Electrons at fillings 1/5, 2/5 and 5/7 of graphene's N = 1 Landau level, with Rytova–Keldysh screening

Spin-polarized electrons on the infinite plane are confined to graphene's N = 1 Landau level, with ν particles per flux quantum. Lengths are in magnetic lengths ℓ, and energies in e²/ℓ. The sheet is polarizable, with screening length 0.6. The pair potential is v(r) = ∫₀^∞ exp(−z) dz/√(r² + 0.36z²), with transform v̂(k) = 2π/(k(1 + 0.6k)). The level's form factor is F = 1 − (1/4)x, with x = k². We bound ε, the least interaction energy per particle less the uniform mean field, in this projected model.

Bounds are rounded outwards: lower ones and their terms down, and upper ones (the trial states' energies) up. Gaps and percentages come from the printed numbers.

The guiding centres Rⱼ have a structure factor s = ⟨|Σⱼ exp(ik·Rⱼ)|²⟩/N ≥ 0, averaged over angles and without the mean density's peak. Write x = k² and [f] = ∫s f exp(−x/2) dx. A particle has on average aₘ = 2ν − 2(−1)ᵐ + [Lₘ] ≥ 0 partners of relative angular momentum m, with Laguerre's Lₘ(x). The statistics make aₘ = 0 for even m. Pairs of holes can't be negative in number either, so aₘ ≥ 8 − 4/ν for odd m. With U = (1 − (1/4)x)² v̂/(4π), ε = ε₀ + [U]/2, where ε₀ = −½∫U exp(−x/2) dx = −0.33326, rounded down. Since s ≥ 0, any W ≤ U has [W] ≤ [U]. A certificate is a W whose moment the constraints bound from below. Interval arithmetic proves each inequality for all x > 0.

Those are the pair constraints. For three-fermion operators O, ⟨O†O + OO†⟩ ≥ 0 gives matrix conditions on the same unknowns. T2 is for a pair with odd m and a hole with angular momentum j about it, up to some m + j. Its diagonal is aₘ/4 + [ψ] ≥ 1, where ψ = 2(i!/(i + l)!) xˡ Lᵢ⁽ˡ⁾(x)² exp(−x/2), i = min(m, j) and l = |m − j|. T1 is for three particles, up to some total angular momentum, and starts with 3a₁ + a₃ ≥ 16 − 16/(3ν).

ν = 1/5.
W = 0.17L₀ + 0.085L₁ + 0.036L₂ + 0.01L₃ = 0.301 − 0.187x + 0.066x²/2 − 0.01x³/6 ≤ U

x | 0.5 | 1 | 1.8 | 4 | 7.6 | 10 | 15
U | 0.3801 | 0.1758 | 0.0625 | 0 | 0.0554 | 0.1228 | 0.2937
W | 0.2155 | 0.1453 | 0.0616 | −0.0257 | 0.0543 | 0.0643 | −0.7040

So [W] = 0.222 − 0.602ν + 0.085a₁ + 0.01a₃, and ε ≥ −0.33326 + 0.05080 = −0.28246.

ν = 2/5.
W = 0.1182L₀ + 0.052L₁ + 0.0221L₂ + 0.0054L₃ = 0.1977 − 0.1124x + 0.0383x²/2 − 0.0054x³/6 ≤ U

x | 0.5 | 1 | 2 | 2.8 | 4 | 7.2 | 10 | 15
U | 0.3801 | 0.1758 | 0.0478 | 0.0134 | 0 | 0.0457 | 0.1228 | 0.2937
W | 0.1462 | 0.1036 | 0.0423 | 0.0134 | −0.0031 | 0.0452 | 0.0887 | −0.2171

So [W] = 0.02204 + 0.0358a₁ + 0.0054(3a₁ + a₃ − 8/3), and ε ≥ −0.33326 + 0.01102 = −0.32224.

ν = 5/7.
W = 0.1585L₀ + 0.075L₁ + 0.0338L₂ + 0.01L₃ + 0.0024L₄ + 0.0004L₅ = 0.2801 − 0.1842x + 0.0822x²/2 − 0.0236x³/6 + 0.0044x⁴/24 − 0.0004x⁵/120 ≤ U

x | 0.5 | 1 | 2.2 | 4 | 7.8 | 10 | 15 | 20.1
U | 0.3801 | 0.1758 | 0.0361 | 0 | 0.0604 | 0.1228 | 0.2937 | 0.4896
W | 0.1978 | 0.1332 | 0.0360 | −0.0073 | 0.0597 | 0.1148 | 0.2396 | 0.2299

So [W] ≥ 0.02341 + 0.075(a₁ − 12/5) + 0.01(a₃ − 12/5) + 0.0004(a₅ − 12/5), and ε ≥ −0.33326 + 0.01170 = −0.32156.

Upper bounds come from Hartree–Fock states. Uniform occupation gives νε₀, and each density wave adds its direct energy less its exchange. One crystal that converged poorly is left out.

State | ν = 1/5 | ν = 2/5 | ν = 5/7
uniform occupation | −0.0666 | −0.1333 | −0.2380
stripes | −0.2222 (period 5.2) | −0.2682 (period 4.3) | −0.2987 (period 4.7)
triangular Wigner crystal | −0.2577 | −0.2855 | −0.3104 (of holes)
triangular crystal of 2-particle bubbles | −0.1900 | −0.2705 | −0.2945 (of holes)
triangular crystal of 3-particle bubbles | – | −0.2461 | –

Optimized lower bounds follow, first from the pair constraints up to a given m, and last with one group of them left out.

Constraints | ν = 1/5 | ν = 2/5 | ν = 5/7 | Time
s ≥ 0 alone | −0.3333 | −0.3333 | −0.3333 | –
m ≤ 1 | −0.3150 | −0.3311 | −0.3295 | 0.03 s
m ≤ 3 | −0.2818 | −0.3261 | −0.3219 | 0.04 s
m ≤ 5 | −0.2746 | −0.3241 | −0.3215 | 0.05 s
m ≤ 7 | −0.2734 | −0.3241 | −0.3213 | 0.05 s
m ≤ 11 | −0.2734 | −0.3233 | −0.3212 | 0.07 s
m ≤ 15 | −0.2732 | −0.3232 | −0.3211 | 0.1 s
m ≤ 19 | −0.2730 | −0.3232 | −0.3211 | 0.1 s
pairs and T1 to 15 | −0.2730 | −0.3209 | −0.3211 | 0.2 s
pairs and T2 to 4 | −0.2730 | −0.3232 | −0.3211 | 0.2 s
pairs and T2 to 10 | −0.2727 | −0.3147 | −0.3193 | 0.3 s
pairs and T1 to 15 and T2 to 16 | −0.2715 | −0.3137 | −0.3183 | 1.0 s
m ≤ 19 without the statistics' zeros | −0.2732 | −0.3259 | −0.3214 | –
m ≤ 19 without aₘ ≥ 0 | −0.3303 | −0.3311 | −0.3211 | –
m ≤ 19 without hole pairs | – | – | −0.3322 | –

With gaps relative to the best trial state's gain over uniform occupation:
At ν = 1/5, −0.2715 ≤ ε ≤ −0.2577 (7.2%); T1 and T2 close 9.8% of the gap that pairs leave.
At ν = 2/5, −0.3137 ≤ ε ≤ −0.2855 (19%); T1 and T2 close 25% of the gap that pairs leave.
At ν = 5/7, −0.3183 ≤ ε ≤ −0.3104 (11%); T1 and T2 close 26% of the gap that pairs leave.

The first amplitudes at the relaxations' optima are uncertified, and 0 means under 0.0005.

m | 1 | 3 | 5 | 7
pseudopotential Vₘ | 0.427 | 0.281 | 0.220 | 0.187
ν = 1/5: aₘ with pair constraints | 0 | 0 | 0 | 0.83
with T1 and T2 | 0 | 0 | 0.34 | 1.13
in the best trial state | 0.01 | 0.17 | 0.71 | 1.38
ν = 2/5: aₘ with pair constraints | 0 | 2.04 | 4.31 | 0.15
with T1 and T2 | 0.08 | 2.86 | 1.92 | 0.90
in the best trial state | 0.58 | 2.01 | 2.12 | 1.28
ν = 5/7: aₘ with pair constraints | 2.40 | 2.40 | 3.49 | 3.83
with T1 and T2 | 2.40 | 2.62 | 3.40 | 2.89
in the best trial state | 2.45 | 2.76 | 3.12 | 3.10